A strict-correlation bound on the ground state of two electrons hopping on 8 sites of a square lattice

A finite lattice model has two spin-polarized electrons, at most one per site. The sites are A (1,0), B (2,0), C (2,1), D (3,1), E (0,2), F (1,2), G (2,2), H (1,3):

    A B
      C D
  E F G
    H

The Coulomb pair energy 60/r is rounded to w = 60, 42, 30, 27, 21, 20, 19 at squared distances r² = 1, 2, 4, 5, 8, 9, 10. An attraction −w to each of D and F (−90 on the site itself) gives the rounded site energies v = A −57, B −69, C −102, D −117, E −79, F −117, G −102, H −81. With n_i counting the particles on site i, the Hamiltonian is Ĥ = T + Σ v_i n_i + W, where W is the total repulsion and T hops with amplitude −t = −3 along the bonds AB, BC, CD, CG, EF, FG, FH. E₀ is its lowest eigenvalue.

Bounds are rounded outwards (lower ones down, upper ones up). Gaps come from the printed numbers.

The pair energies are
   B  C  D  E  F  G  H
A 60 42 27 27 30 27 20
B    60 42 21 27 30 19
C       60 27 42 60 27
D          19 27 42 21
E             60 30 42
F                60 60
G                   42

Upper bounds. Without hopping, the best configuration (list of occupied sites) is DF, with repulsion 27 and site energy −234, so E₀ ≤ −207. A trial vector from diagonalizing 28 states gives E₀ ≤ −208.1783, with ⟨n⟩ = A 9×10⁻⁸, B 4×10⁻⁵, C 0.01, D 0.99, E 0.01, F 0.97, G 0.01, H 0.01. Gaps are relative to the 1.1783 that hopping gains.

Lower bounds. For any potential u, Ĥ = (T + Σ (v_i + u_i) n_i) + (W − Σ u_i n_i). The first part describes free fermions, and is at least the sum of its lowest filled levels, which are rounded down here. The second is classical, and is at least its minimum over the 28 configurations.
1. Take u = 0. The filled levels sum to −118.0778 − 117.5801 = −235.6579. The classical minimum is 19, at BH (tied with DE). So E₀ ≥ −216.6579 (gap 720%).
2. Take u = −v, which leaves bare hopping. The filled levels sum to −6.1263 − 4.5607 = −10.6870. The classical minimum is 27 − 234 = −207, at DF. So E₀ ≥ −217.6870 (gap 807%).
3. Take the mean field of the trial occupations, Σ_{j≠i} w_ij ⟨n_j⟩, rounded and shifted: u = (29, 41, 73, 0, 50, 1, 73, 52). The filled levels sum to −117.1025 − 116.3094 = −233.4119. The classical minimum is 27 − 125 = −98, at CH. So E₀ ≥ −331.4119 (gap 10459%).
4. Maximize over u, which is Kohn–Sham theory with the strictly correlated functional, and round: u = (0, 3, 23, 15, 3, 11, 26, 3). The filled levels sum to −106.8974 − 102.3943 = −209.2917. The classical minimum is 27 − 26 = 1, at AG (tied with BG, CE, CH, DE, DF, DG and EG). So E₀ ≥ −208.2917 (gap 9.6%).

Before u is rounded, mixtures of the free ground states and of the classical minima share one density, A ≈0, B 0.0001, C 0.02, D 0.98, E 0.01, F 0.97, G 0.01, H 0.01 (uncertified). The determinant of the filled levels is itself a trial state, with energy at most −208.1. The gap of 0.1134 has two sources: the trial vector lies 0.0243 above step 4's sum of levels and 0.0891 above its classical minimum. Five of the vector's likeliest configurations are
configuration | repulsion W | Σu | W − Σu above its minimum | probability
DF | 27 | 26 | 0 | 0.962
CF | 42 | 34 | 7 | 0.0097
DG | 42 | 41 | 0 | 0.0092
DH | 21 | 18 | 2 | 0.0091
DE | 19 | 18 | 0 | 0.0091

Changing the hopping, with u optimized anew and each gap relative to that hopping's gain:
t | E₀ ≥, with u = 0 | E₀ ≥, best u | E₀ ≤ | gap
1 | −215.2 | −207.1456 | −207.1330 | 9.5%
3 | −216.7 | −208.2917 | −208.1783 | 9.6%
10 | −230.3 | −219.60 | −218.48 | 9.8%
30 | −290.9 | −278.09 | −274.75 | 4.9%
100 | −532.8 | −520.85 | −516.90 | 1.3%